A waveguide of width 4 with three bulges

x | 0 | 2 | 4 | 7 | 10 | 11 | 17 | 20 | 24 | 25 | 28
ceiling | 4 | 4 | 0 | 2 | 4 | 2 | 5 | 1 | −2 | −1 | −4
floor | 0 | −1 | −2 | −3 | −2 | −4 | −3 | −5 | −5 | −7 | −8

Two hard walls run straight between these heights, and level beyond them. Bound the eigenvalues λₙ of −∇² below the continuum.

Bounds are rounded outwards (lower ones down, upper ones up), and all levels with the potential V are rounded down. Gaps and percentages come from the printed numbers, and those over 300% keep two significant digits.

The continuum's edge is π²/16 = 0.6168503. A cross-section of width w costs at least V = π²/w², so the lowest level of −f″ + Vf is a lower bound. Trial states f(x) times the local transverse ground state instead see W = V + (π²(a² + ab + b²)/3 + (a − b)²/4)/w², where a and b are the floor's and ceiling's slopes. So every level of −f″ + Wf is an upper bound (Born–Huang).

x | w | a, b | Ww²
0 to 2 | 4 to 5 | −1/2, 0 | 13π²/12 + 1/16 = 10.75
2 to 4 | 5 to 2 | −1/2, −2 | 11π²/4 + 9/16 = 27.70
4 to 7 | 2 to 5 | −1/3, 2/3 | 10π²/9 + 1/4 = 11.22
7 to 10 | 5 to 6 | 1/3, 2/3 | 34π²/27 + 1/36 = 12.46
10 to 11 | 6 | −2, −2 | 5π² = 49.35
11 to 17 | 6 to 8 | 1/6, 1/2 | 121π²/108 + 1/36 = 11.09
17 to 20 | 8 to 6 | −2/3, −4/3 | 55π²/27 + 1/9 = 20.22
20 to 24 | 6 to 3 | 0, −3/4 | 19π²/16 + 9/64 = 11.86
24 to 25 | 3 to 6 | −2, 1 | 2π² + 9/4 = 21.99
25 to 28 | 6 to 4 | −1/3, −1 | 40π²/27 + 1/9 = 14.73

At the energy edge − κ², the solution that decays on the left starts with f′/f = κ. By Sturm, a level lies lower exactly if f has a node or ends with f′/f < −κ. In unit steps, integrate with each step's least V at κ = 0.63, and with its largest W at κ = 0.52. The integration carries unrounded values.

to x | w there | least V | f′/f | largest W | f′/f
1 | 9/2 | 0.487 | 0.555 | 0.672 | 0.554
2 | 5 | 0.395 | 0.472 | 0.531 | 0.478
3 | 7/2 | 0.395 | 0.441 | 2.262 | 1.302
4 | 2 | 0.806 | 0.681 | 6.926 | 2.555
5 | 3 | 1.097 | 0.892 | 2.804 | 1.601
6 | 4 | 0.617 | 0.695 | 1.246 | 1.024
7 | 5 | 0.395 | 0.519 | 0.701 | 0.700
8 | 16/3 | 0.347 | 0.428 | 0.498 | 0.507
9 | 17/3 | 0.307 | 0.362 | 0.438 | 0.399
10 | 6 | 0.274 | 0.306 | 0.388 | 0.316
11 | 6 | 0.274 | 0.276 | 1.371 | 0.881
12 | 19/3 | 0.246 | 0.237 | 0.308 | 0.445
13 | 20/3 | 0.222 | 0.194 | 0.276 | 0.256
14 | 7 | 0.201 | 0.146 | 0.249 | 0.123
15 | 22/3 | 0.184 | 0.095 | 0.226 | −0.002
16 | 23/3 | 0.168 | 0.039 | 0.206 | −0.149
17 | 8 | 0.154 | −0.027 | 0.189 | −0.375
18 | 22/3 | 0.154 | −0.097 | 0.376 | −0.550
19 | 20/3 | 0.184 | −0.149 | 0.455 | −0.951
20 | 6 | 0.222 | −0.173 | 0.562 | −6.7
21 | 21/4 | 0.274 | −0.144 | 0.430 | node
22 | 9/2 | 0.358 | −0.013 | 0.586 | –
23 | 15/4 | 0.487 | 0.235 | 0.843 | –
24 | 3 | 0.702 | 0.542 | 1.318 | –
25 | 6 | 0.274 | 0.388 | 2.443 | –
26 | 16/3 | 0.274 | 0.320 | 0.518 | –
27 | 14/3 | 0.347 | 0.338 | 0.677 | –
28 | 4 | 0.453 | 0.422 | 0.921 | –

The first ends above −0.63 with no node, so no level is below 0.2199. The second has a node, so λ₁ ≤ 0.3465. These and finer steps give these levels, where with V only the first is a bound:

step | levels with V | with W
1 | 0.2293, 0.3557, 0.4600, 0.5243, 0.5967 | 0.3378, 0.5922
1/4 | 0.2384, 0.3718, 0.5053, 0.5578 | 0.3251, 0.5635
1/32 | 0.2412, 0.3766, 0.5178, 0.5700 | 0.3217, 0.5553

Cutting off a lead 1.5 widths down with a Robin wall of coefficient κ leaves a tail that costs at least its threshold minus κ². So λₙ is at least the smaller of that and the cut region's n-th level, which finite elements bound by Lehmann–Goerisch. The same functions, with tails that decay at the rate κ, give upper bounds. Binding is the edge minus the upper bound.

n | κ | lower | upper | binding/edge | gap/binding
1 | 0.5735 | 0.287864 | 0.287866 | 53.3% | 0.00061%
2 | 0.3862 | 0.467605 | 0.467615 | 24.2% | 0.0067%
3 | 0.1714 | 0.587405 | 0.587451 | 4.77% | 0.16%

Neumann cuts at x = 0 and 28 leave level 4 at or above 0.6800, so exactly three levels lie below the edge. Of the binding energies of the first three, in steps of 1/32, V gives 114%, 161% and 340%, and W gives 90%, 41% and nothing. The stepped V also has one spurious level.